Certified correlations of the spin-1 Heisenberg diamond chain

Each cell n ∈ ℤ has spins aₙ, bₙ and cₙ of length 1 (ħ = 1), and

H = Σₙ [aₙ·bₙ + aₙ·cₙ + bₙ·aₙ₊₁ + cₙ·aₙ₊₁ + bₙ·cₙ].

Bound the mean of O = aₙ·bₙ, averaged over n, in every ground state, and then other correlations.

Bounds are rounded outwards (lower ones down, upper ones up). Widths come from the printed bounds.

The spectrum of O runs from −2 to 1. A matrix-product state of bond dimension χ = 48 has energy at most U = −3.8938 per cell. A ground state of H is a trial state for H + tΣₙO, so if that operator's energy is at least L(t), then t⟨O⟩ ≥ L(t) − U.

For t = 1, that operator is the sum of the translates of

K = 2 a₂·b₂ + a₂·c₂ + b₁·a₂ + c₁·a₂ + 0.4 b₁·c₁ + 0.6 b₂·c₂.

The lowest sectors of K begin at −5.171 for total spin 1, −5.335 for 2 and −5.420 for 3. So ⟨O⟩ ≥ (−5.420 + 3.8938)/1 ≥ −1.527.

For t = −0.5, take

K = 0.5 a₂·b₂ + a₂·c₂ + b₁·a₂ + c₁·a₂ + 0.6 b₁·c₁ + 0.4 b₂·c₂.

The lowest sectors of K begin at −3.749 for total spin 0, −3.8083 for 1 and −3.622 for 2. So ⟨O⟩ ≤ (−3.809 + 3.8938)/(−0.5) ≤ −0.169.

Averaged over translations, any state's density matrix on the consecutive sites b₁, c₁, a₂, b₂, c₂, a₃, b₃ (written b₁…b₃) has equal marginals on its first and last four spins. Minimizing the energy over all such matrices, at round values of t picked with hindsight from the optimization below, gives:

t | L(t) | ⟨O⟩
−1 | −3.794 | ≤ −0.099
−0.5 | −3.686 | ≤ −0.415
−0.2 | −3.8112 | ≤ −0.413
0.5 | −4.641 | ≥ −1.495
1 | −5.373 | ≥ −1.480
2 | −6.984 | ≥ −1.546

With t optimized for each side, and shown rounded, the interval closes as follows. Each row rests on separate certificates, which are not printed. At infinite t, H drops out, which leaves a bound on O alone, such as an end of its spectrum. Widths are fractions of the operator's spectral range.

best cluster tried of each length, by L(0) | L(0) | best t (lower, upper) | ⟨O⟩ | width | time
a₁…a₂ | −5.00001 | ∞, −1.0 | −2 to 0.107 | 70% | 0.08 s
b₁…c₂ | −4.00001 | 0.889, −0.4306 | −1.522 to −0.262 | 42% | 0.1 s
a₁…c₂ | −4.00001 | 0.896, −0.424 | −1.519 to −0.312 | 40% | 0.2 s
b₁…b₃ | −3.994 | 0.78, −0.317 | −1.473 to −0.477 | 33% | 0.9 s

Without any U, b₁…b₃ allows −2 to 1; with U = −2.99999 (χ = 1), −1.888 to 0.749; with U = −3.652 (χ = 2), −1.665 to 0.049; with U = −3.878 (χ = 4), −1.493 to −0.429.

The same method bounds other means. The last two columns, from the density matrix that gives L(0) and from the trial state, are uncertified.

operator | spectral range | proved on b₁…b₃ | width | at L(0) | trial state
aₙ·bₙ | 3 | −1.473 to −0.477 | 33% | −1.165 | −1.223
bₙ·cₙ | 3 | −1.020 to 1 | 67% | 0.694 | 1.000
(aₙ·bₙ)² | 3 | 1.279 to 2.681 | 47% | 2.166 | 2.248
(bₙ·cₙ)² | 3 | 1 to 1.307 | 10% | 1.000 | 1.000
cₙ·bₙ₊₁ | 3 | −0.524 to 0.999 | 51% | 0.845 | 0.917
aₙ·aₙ₊₁ | 3 | 0.634 to 1 | 12% | 0.949 | 0.838
aₙ·bₙ₊₁ | 3 | −1.086 to 0.075 | 39% | −0.732 | −0.777
cₙ·bₙ₊₂ | 3 | −1.098 to 1 | 70% | 0.858 | 0.814

The signs of ⟨bₙ·cₙ⟩, ⟨cₙ·bₙ₊₁⟩, ⟨aₙ·bₙ₊₁⟩ and ⟨cₙ·bₙ₊₂⟩ stay open.